Electrons at fillings 1/6, 3/10 and 1/2 of the n = 1 Landau level, above a metal gate

Spin-polarized electrons on the infinite plane are confined to the n = 1 Landau level, with ν particles per flux quantum. Lengths are in magnetic lengths ℓ, and energies in e²/ℓ. A metal plane at distance 1.5 gives each charge an opposite image. The pair potential is v(r) = 1/r − 1/√(r² + 9), with transform v̂(k) = 2π(1 − exp(−3k))/k. The level's form factor is F = 1 − (1/2)x, with x = k². We bound ε, the least interaction energy per particle less the uniform mean field, in this projected model.

Bounds are rounded outwards: lower ones and their terms down, and upper ones (the trial states' energies) up. Gaps and percentages come from the printed numbers.

The guiding centres Rⱼ have a structure factor s = ⟨|Σⱼ exp(ik·Rⱼ)|²⟩/N ≥ 0, averaged over angles and without the mean density's peak. Write x = k² and [f] = ∫s f exp(−x/2) dx. A particle has on average aₘ = 2ν − 2(−1)ᵐ + [Lₘ] ≥ 0 partners of relative angular momentum m, with Laguerre's Lₘ(x). The statistics make aₘ = 0 for even m. With U = (1 − (1/2)x)² v̂/(4π), ε = ε₀ + [U]/2, where ε₀ = −½∫U exp(−x/2) dx = −0.33647, rounded down. Since s ≥ 0, any W ≤ U has [W] ≤ [U]. A certificate is a W whose moment the constraints bound from below. Interval arithmetic proves each inequality for all x > 0.

Those are the pair constraints. For three-fermion operators O, ⟨O†O + OO†⟩ ≥ 0 gives matrix conditions on the same unknowns. T2 is for a pair with odd m and a hole with angular momentum j about it, up to some m + j. Its diagonal is aₘ/4 + [ψ] ≥ 1, where ψ = 2(i!/(i + l)!) xˡ Lᵢ⁽ˡ⁾(x)² exp(−x/2), i = min(m, j) and l = |m − j|. T1 is for three particles, up to some total angular momentum, and starts with 3a₁ + a₃ ≥ 16 − 16/(3ν).

ν = 1/6.
W = 0.165L₀ + 0.044L₁ + 0.118L₂ + 0.023L₃ = 0.35 − 0.349x + 0.187x²/2 − 0.023x³/6 ≤ U

x | 0.5 | 1 | 1.6 | 4 | 7.4 | 10 | 15
U | 0.3501 | 0.1188 | 0.0155 | 0.2494 | 1.340 | 2.530 | 5.454
W | 0.1984 | 0.0907 | 0.0153 | 0.2047 | 1.334 | 2.377 | 3.215

So [W] = 0.432 − 0.7ν + 0.044a₁ + 0.023a₃, and ε ≥ −0.33647 + 0.15766 = −0.17881.

ν = 3/10. Use T2 for m = 1 and j = 2, with ψ = x(2 − x)² exp(−x/2). The optimum with pair constraints alone violates it, with a₁/4 + [ψ] = 0.909.
W = 0.0963L₀ + 0.007425L₁ + 0.0867L₂ + 0.007L₃ + 0.0297ψ = 0.197425 − 0.201825x + 0.1077x²/2 − 0.007x³/6 + 0.0297ψ ≤ U

x | 0.5 | 1 | 2 | 4 | 6.7 | 11.5 | 15
U | 0.3501 | 0.1188 | 0 | 0.2494 | 1.066 | 3.327 | 5.454
W | 0.1359 | 0.0663 | −0.0002 | 0.2414 | 1.066 | 3.322 | 5.390

So [W] = 0.36685 − 0.39485ν + 0.007a₃ + 0.0297(a₁/4 + [ψ] − 1), and ε ≥ −0.33647 + 0.12419 = −0.21228.

ν = 1/2. Use T2 for m = 1 and j = 2, with ψ = x(2 − x)² exp(−x/2). The optimum with pair constraints alone violates it, with a₁/4 + [ψ] = 0.700.
W = 0.1144L₀ + 0.026025L₁ + 0.0905L₂ + 0.0073L₃ + 0.0393ψ = 0.238225 − 0.228925x + 0.1124x²/2 − 0.0073x³/6 + 0.0393ψ ≤ U

x | 0.5 | 1 | 1.6 | 4 | 7.1 | 12.3
U | 0.3501 | 0.1188 | 0.0155 | 0.2494 | 1.220 | 3.781
W | 0.1721 | 0.0881 | 0.0154 | 0.2290 | 1.219 | 3.770

So [W] = 0.173025 + 0.0019a₃ + 0.0393(a₁/4 + [ψ] − 1) + 0.0054(3a₁ + a₃ − 16/3), and ε ≥ −0.33647 + 0.08651 = −0.24996.

Upper bounds come from Hartree–Fock states. Uniform occupation gives νε₀, and each density wave adds its direct energy less its exchange. One crystal that converged poorly is left out.

State | ν = 1/6 | ν = 3/10 | ν = 1/2
uniform occupation | −0.0560 | −0.1009 | −0.1682
stripes | −0.1247 (period 5.4) | −0.1726 (period 5) | −0.2233 (period 5)
triangular Wigner crystal | −0.1475 | −0.1836 | −0.2164
triangular crystal of 2-particle bubbles | −0.0905 | −0.1724 | −0.2250
triangular crystal of 3-particle bubbles | – | – | −0.2199

Optimized lower bounds follow, first from the pair constraints up to a given m, and last with one group of them left out.

Constraints | ν = 1/6 | ν = 3/10 | ν = 1/2 | Time
s ≥ 0 alone | −0.3365 | −0.3365 | −0.3365 | –
m ≤ 1 | −0.3365 | −0.3365 | −0.3365 | 0.03 s
m ≤ 3 | −0.1781 | −0.2157 | −0.2570 | 0.03 s
m ≤ 5 | −0.1611 | −0.2145 | −0.2569 | 0.04 s
m ≤ 7 | −0.1572 | −0.2135 | −0.2569 | 0.04 s
m ≤ 11 | −0.1565 | −0.2132 | −0.2564 | 0.06 s
m ≤ 15 | −0.1565 | −0.2129 | −0.2560 | 0.09 s
m ≤ 19 | −0.1563 | −0.2129 | −0.2560 | 0.08 s
pairs and T1 to 15 | −0.1563 | −0.2129 | −0.2457 | 0.2 s
pairs and T2 to 4 | −0.1563 | −0.2118 | −0.2495 | 0.1 s
pairs and T2 to 10 | −0.1562 | −0.2057 | −0.2439 | 0.3 s
pairs and T1 to 15 and T2 to 16 | −0.1560 | −0.2027 | −0.2416 | 1 s
m ≤ 19 without the statistics' zeros | −0.1564 | −0.2136 | −0.2568 | –
m ≤ 19 without aₘ ≥ 0 | −0.2038 | −0.2250 | −0.2569 | –

With gaps relative to the best trial state's gain over uniform occupation:
At ν = 1/6, −0.1560 ≤ ε ≤ −0.1475 (9.3%); T1 and T2 close 3.4% of the gap that pairs leave.
At ν = 3/10, −0.2027 ≤ ε ≤ −0.1836 (23%); T1 and T2 close 35% of the gap that pairs leave.
At ν = 1/2, −0.2416 ≤ ε ≤ −0.2250 (29%); T1 and T2 close 46% of the gap that pairs leave.

The first amplitudes at the relaxations' optima are uncertified, and 0 means under 0.0005.

m | 1 | 3 | 5 | 7
pseudopotential Vₘ | 0.180 | 0.112 | 0.0530 | 0.0322
ν = 1/6: aₘ with pair constraints | 0 | 0 | 0 | 0
with T1 and T2 | 0 | 0 | 0 | 0
in the best trial state | 0.002 | 0.05 | 0.29 | 0.81
ν = 3/10: aₘ with pair constraints | 0 | 0 | 3.73 | 2.56
with T1 and T2 | 0.34 | 0 | 2.72 | 1.41
in the best trial state | 0.17 | 1.04 | 1.92 | 1.68
ν = 1/2: aₘ with pair constraints | 1.49 | 0 | 5.08 | 1.71
with T1 and T2 | 1.51 | 0.89 | 3.17 | 2.17
in the best trial state | 1.45 | 1.64 | 2.28 | 2.47